Two-sided bounds on the π ionization energies of 3-fluoropyridine

3-Fluoropyridine, C₅H₄FN, is the planar ring N–CH–C(F)–CH–CH–CH, numbered 1 to 6 in that order, with F7 on C3. The ring atoms lie on a circle in the yz plane, with z pointing from its centre to N1 and numbers increasing from +z towards +y, and outside bonds are radial. It has N1–C2 = 1.33, C2–C3 = 1.40, C3–C4 = 1.39, C4–C5 = 1.40, C5–C6 = 1.40, C6–N1 = 1.33, C3–F7 = 1.34 and C–H = 1.09 Å. Ĥ is the Coulomb Hamiltonian of 8 π electrons (42 more are frozen) in 7 orbitals: π₁² π₂² π₃² π₄² of Hartree–Fock (RHF) in cc-pVDZ, and the 3 virtual π combinations closest to the STO-3G space. Its rounded integrals define a finite-basis problem, not the continuum one. Energies are in eV, with totals counted from E(RHF) = −345.565 Eh. The Fock levels are π₁ −19.12 (84% on F7), π₂ −14.85 (28% on N1), π₃ −10.63 (38% on C4), π₄ −9.54 (27% on C6), π₅ 5.43 (33% on C4), π₆ 5.80 and π₇ 11.82. Percentages are uncertified weights of orbitals on atoms and, below, of vectors in excitations i → a of the RHF determinant (only the largest are listed).

ψ is the lowest of 490 ¹A′ states (in Cs). Bound the vertical ionization energies I₁ ≤ I₂ ≤ …, counted within each symmetry, to ²A″ states of C₅H₄FN⁺ in the same orbitals, with trial spaces of up to n + 1 holes and n particles (1h, 2h1p, …) and sharp floors under higher levels. Bounds are rounded outwards. Widths are taken from the printed bounds; other table entries, intermediate steps and diagnostics use unrounded values.

As exceptions, the intervals for I + ε and comparisons between bounds come from the printed numbers. In the tables, the Ritz value θ₁ is an upper bound, and so is rounded up.

A converged Temple bound fixes ψ's energy at −1.9496. Counted from there, Ritz values θ_j are upper bounds on I_j. Let W be the Gram matrix of their residuals, with W₁₁ = σ₁². Let β_m be level m + 1, rounded down after an untimed diagonalization and proved by a Cholesky factorization, so that I_(m+1) ≥ β_m. If θ_m < β_m, the eigenvalues of the m×m matrix θ_j δ_jk − W_jk/√((β_m − θ_j)(β_m − θ_k)) are lower bounds on I₁ to I_m (Lehmann; Temple for m = 1).

²A″ has 784 states, beginning with 91% π₄ hole, 89% π₃ hole, 70% π₂ hole and 50% π₄² → π₆, and β₁ = 10.59, β₂ = 13.51 and β₃ = 16.20. The bare π₄ hole has θ = 9.542 + 1.950, and 27% of its variance is from 2h1p terms; its largest part is 14% π₂ π₃ π₄ → π₅ π₇. At 3h2p, θ₁ = 9.766, θ₂ = 10.673, W₁₁ = 2.660, W₂₂ = 3.051 and |W₁₂| = 0.07987. Temple gives I₁ ≥ 9.766 − 2.660/(10.59 − 9.766) ≈ 6.53. For m = 2 the diagonal is 9.766 − 2.660/3.744 = 9.06 and 10.673 − 3.051/2.837 = 9.60, and the coupling 0.07987/√(3.744×2.837) = 0.0245, so I₁ ≥ 9.05 and I₂ ≥ 9.59.
space | size | ms | θ₁ | σ₁ | I₁ ≥ (m = 1) | I₁ ≥ (m = 2) | I₁ ≥ (m = 3) | I₂ without β₁ | I₃ without β₂
1h | 4 | 3 | 11.50 | 6.08 | – | −28.75 | – | [−6.83, 12.58] | ≤ 16.81
2h1p | 52 | 4 | 10.83 | 5.16 | – | −2.62 | −6.33 | [5.86, 11.70] | [5.96, 14.87]
3h2p | 244 | 8 | 9.77 | 1.63 | 6.53 | 9.05 | 9.35 | [10.12, 10.68] | [12.06, 13.64]
4h3p | 540 | 27 | 9.73 | 0.975 | 8.62 | 9.46 | 9.57 | [10.44, 10.62] | [13.10, 13.55]
5h4p | 732 | 60 | 9.7011 | 0.0937 | 9.6911 | 9.6987 | 9.6996 | [10.5924, 10.5939] | [13.5146, 13.5195]
6h5p | 780 | 71 | 9.7010 | 0.0413 | 9.6989 | 9.7004 | 9.7006 | [10.5935, 10.5938] | [13.5185, 13.5194]
At 3h2p, m = 3 is 7.7 times as tight as Temple.

The best bounds, including those from β, compare with Koopmans' theorem (ε is the Fock level, as rounded) as follows, for the distinct tabulated levels enclosed to within 2 eV:
state | largest part | I | width/I | Koopmans' −ε | I + ε
1 ²A″ | 91% π₄ hole | [9.7006, 9.7010] | 0.0041% | 9.54 | [0.1606, 0.1610]
2 ²A″ | 89% π₃ hole | [10.5935, 10.5938] | 0.0028% | 10.63 | [−0.0365, −0.0362]
3 ²A″ | 70% π₂ hole | [13.5185, 13.5194] | 0.0067% | 14.85 | [−1.3315, −1.3306]